Three bosons on a ring with a sideways force

Three bosons (ħ = m = 1) move in the continuum on a ring of circumference 4, with −2 ≤ x ≤ 2, in the potential v(x) = −2 cos(πx/2). They have the Gaussian repulsion w(r) = 4 exp(−4r²) along the chord r = (4/π)|sin(πΔx/4)|. E is the lowest level without flux. What does a flux Φ of half a quantum do?

Bounds, including those on w and one-particle levels, are rounded outwards (lower ones down, upper ones up). Tabulated gaps come from the printed numbers.

The lowest one-particle levels are:
Φ | orbital | free wavenumber | energy to first order in v | certified at least
0 | 1 | 0 | 0 + 0 | −0.980
0 | 2, 3 | ±(1/2)π | 1.234 + 0 ± 0 | 0.974, 1.926
0 | 4, 5 | ±π | 4.935 + 0 ± 0 | 5.031, 5.059
½ | 1, 2 | ±(1/4)π | 0.308 + 0 ± 1.000 | −0.968, 0.770
Dropping w gives E ≥ −3 × 0.980 = −2.940, and w ≥ w(4/π) ≥ 0.006 for each of three pairs raises that to −2.922.

A preliminary trial state gives E ≤ 0.77. Bazley's inequality w ≥ P[P(w + c)⁻¹P]⁻¹P − c holds for any projection P and shift c > 0. If P keeps the orbital products with energy under the cutoff 0.77 + 3c, all others stay at or above 0.77, and a finite matrix gives the bound. Projected singly, the pairs in the orbitals (1,1,1), even or odd under exchange, would trade means for harmonic means:
pair | number | ⟨w⟩ | 1/⟨1/(w + 0.05)⟩ − 0.05
(1,1) even | 3 | 1.781 | 0.311
First order is about −2.940 + 3 × 1.781 ≈ 2.403. The cutoff 0.92 keeps three states and gives −1.549. The best trial state's main configurations in the first eight orbitals have these uncertified weights.
orbitals | energy | in that matrix's lowest state | in the best trial state
(1,1,1) | −3 × 0.980 = −2.940 | 0.9607 | 0.6044
(1,1,3) | −2 × 0.980 + 1.926 = −0.034 | 0.0393 | 0.3139
(1,2,2) | −0.980 + 2 × 0.974 = 0.968 | left out | 0.0684
(2,3,4) | 0.974 + 1.926 + 5.031 = 7.931 | left out | 0.0023
(2,2,3) | 2 × 0.974 + 1.926 = 3.874 | left out | 0.0019
(2,2,5) | 2 × 0.974 + 5.059 = 7.007 | left out | 0.0018
(1,4,4) | −0.980 + 2 × 5.031 = 9.082 | left out | 0.0014
all others | – | under 0.0005 | 0.0059

Rayleigh–Ritz gives upper bounds, and gaps are relative to w's effect, 3.70.
c | cutoff | states | lower | upper | gap | time
0.05 | 0.92 | 3 | −1.55 | 1.22 | 75% | 30 ms
1 | 3.77 | 9 | 0.29 | 0.88 | 16% | 30 ms
3 | 9.77 | 27 | 0.715 | 0.781 | 1.8% | 30 ms
7 | 21.77 | 76 | 0.7584 | 0.7624 | 0.11% | 30 ms
15 | 45.77 | 203 | 0.761052 | 0.761106 | 0.0015% | 60 ms
30 | 90.77 | 520 | 0.7610862 | 0.7610871 | 2.4×10⁻⁵% | 0.16 s
At the fixed cutoff 45.77, c = 0.75 gives 0.760512, c = 7.5 gives 0.761005, c = 15 gives 0.761052 and c = 16.5 gives only the omitted states' 45.77 − 3 × 16.5 = −3.73. Altogether 0.7610862 ≤ E ≤ 0.7610871. Even without w, the enclosures of the orbital energies would leave a gap of 5.7×10⁻⁷.

The same method encloses the other state.
state | bound without w | main orbitals and weight | lower | upper | minus E
lowest level at Φ = ½ | −2.904 | (1,1,1), 69% | 1.1235194 | 1.1235203 | [0.3624323, 0.3624341]
The flux raises the ground state by between 0.3624323 and 0.3624341.

Other repulsions give:
w | ground state at Φ = 0 | at Φ = ½ | shift
0.4 exp(−4r²) | [−2.42170, −2.42169] | [−2.37029, −2.37028] | [0.05140, 0.05142]
exp(−4r²) | [−1.71245, −1.71244] | [−1.63071, −1.63069] | [0.08173, 0.08176]
2 exp(−4r²) | [−0.70617, −0.70616] | [−0.54952, −0.54951] | [0.15664, 0.15666]
6 exp(−4r²) | [1.77068, 1.77069] | [2.32459, 2.32460] | [0.55390, 0.55392]